Rydberg blockade on an 8-site patch of the Lieb lattice, at detuning Δ = 0

8 atoms sit on a square grid of spacing 1 (dots are empty):
  1  2  3  4
  .  5  .  .
  .  6  7  8
A radius of 1.6 blockades 10 pairs: 1–2, 1–5, 2–3, 2–5, 3–4, 3–5, 5–6, 5–7, 6–7, 7–8. No such pair may be doubly excited. In units of half the Rabi frequency, H = −Σ σˣᵢ − Δk on the allowed configurations, where k counts excited atoms and Δ = 0. Bound the lowest energy E₀.

Bounds, including those on Hψ/ψ, ⟨k⟩ and the cliques' levels, are rounded outwards (lower ones down, upper ones up). Widths come from the printed bounds.

Keeping the blockade only inside the cliques {1,2}, {3,4}, {5,6,7}, {8} enlarges the space, which can only lower the energy. Each clique is then a superatom whose drive grows as √size, with lowest level −√3 > −1.733, −√2 > −1.415 and −√1 = −1, so E₀ ≥ −1.733 − 2×1.415 − 1 = −5.563.

Off-diagonal elements are ≤ 0, so E₀ ≥ min Hψ/ψ for any ψ > 0 (Barta). The N(k) configurations with k excitations leave at most F(k) atoms free to be excited. Take ψ = 0.71ᵏ. Then Hψ/ψ (last column) is lowest for an excited set that leaves the most free:
k | N | such a set | its free atoms | F | −k/0.71 − 0.71F ≥
0 | 1 | {} | {1…8} | 8 | −5.68
1 | 8 | {4} | {1,2,5,6,7,8} | 6 | −5.67
2 | 18 | {4,8} | {1,2,5,6} | 4 | −5.66
3 | 14 | {1,6,8} | {3,4} | 2 | −5.65
4 | 3 | {1,3,6,8} | {} | 0 | −5.64
So this ψ gives E₀ ≥ −5.68. From above, ψ = 0.7ᵏ weights the rows by N×0.49ᵏ ≈ 1, 3.92, 4.32, 1.65, 0.173. The unrounded weights give ⟨k⟩ ≥ 1.644, so E₀ ≤ −(2/0.7)⟨k⟩ ≤ −4.69.

Now let ψ be any function of k. Barta gives E₀ ≥ −5.66 if every ratio r(k) = ψ(k+1)/ψ(k) has F(k)r(k) ≤ 5.66 − k/r(k−1). Rounding each down:
  r(0) = 5.66/8 → 0.707
  r(1) = (5.66 − 1/0.707)/6 → 0.707
  r(2) = (5.66 − 2/0.707)/4 → 0.707
  r(3) = (5.66 − 3/0.707)/2 → 0.708
and finally 5.66 − 4/0.708 ≈ 0.010 ≥ 0. This is a tridiagonal eigenproblem with squared off-diagonals (k+1)F(k) = 8, 12, 12, 8. Rayleigh's upper bound replaces F(k) by its mean (k+1)N(k+1)/N(k), giving 8, 2²×18/8 ≈ 9.00, 3²×14/18 ≈ 7.00, 4²×3/14 ≈ 3.43.

Or each excited atom brings its own factor:
atoms | neighbours | factor | true occupation ≈
4 | 4: {3} | 0.73 | 0.34
8 | 8: {7} | 0.9 | 0.41
1 | 1: {2,5} | 0.68 | 0.29
6 | 6: {5,7} | 0.83 | 0.36
2 | 2: {1,3,5} | 0.64 | 0.15
3 | 3: {2,4,5} | 0.68 | 0.13
7 | 7: {5,6,8} | 0.43 | 0.06
5 | 5: {1,2,3,6,7} | 0.36 | 0.03
Of the 44 configurations, none is worse than the first of these three:
  {1,3,7} excited, none free: −2/0.68 − 1/0.43 ≥ −5.267
  {4,5,8} excited, none free: −1/0.73 − 1/0.36 − 1/0.9 ≥ −5.259
  {2,4,7} excited, none free: −1/0.64 − 1/0.73 − 1/0.43 ≥ −5.258
So E₀ ≥ −5.267, against −5.68 with one factor.

Barta's and Rayleigh's bounds, each optimized separately, with parameters counted after symmetry and widths relative to the 4.8977 that driving provably gains:
  ψ(k), from the two tridiagonal eigenvalues (4 parameters): [−5.6569, −4.7227], 19%
  a factor per excited atom (8 parameters): [−5.2528, −4.8876], 7.5%
  × a function of k (11 parameters): [−5.1137, −4.8902], 4.6%
  × a factor per free atom (15 parameters): [−4.9344, −4.8973], 0.76%
  × pair factors at distance 2 in the blockade graph (23 parameters): [−4.9200, −4.8975], 0.46%
  eigenvector (all 44 configurations): [−4.8978, −4.8977]

Eigenvectors also give E₀ ≥ −4.481 at Δ = −0.25 and −5.3689 at 0.25. By concavity in Δ, the ground state's ⟨k⟩ lies between 4(4.8977 − 4.481) = 1.6668 and 4(5.3689 − 4.8977) = 1.8848.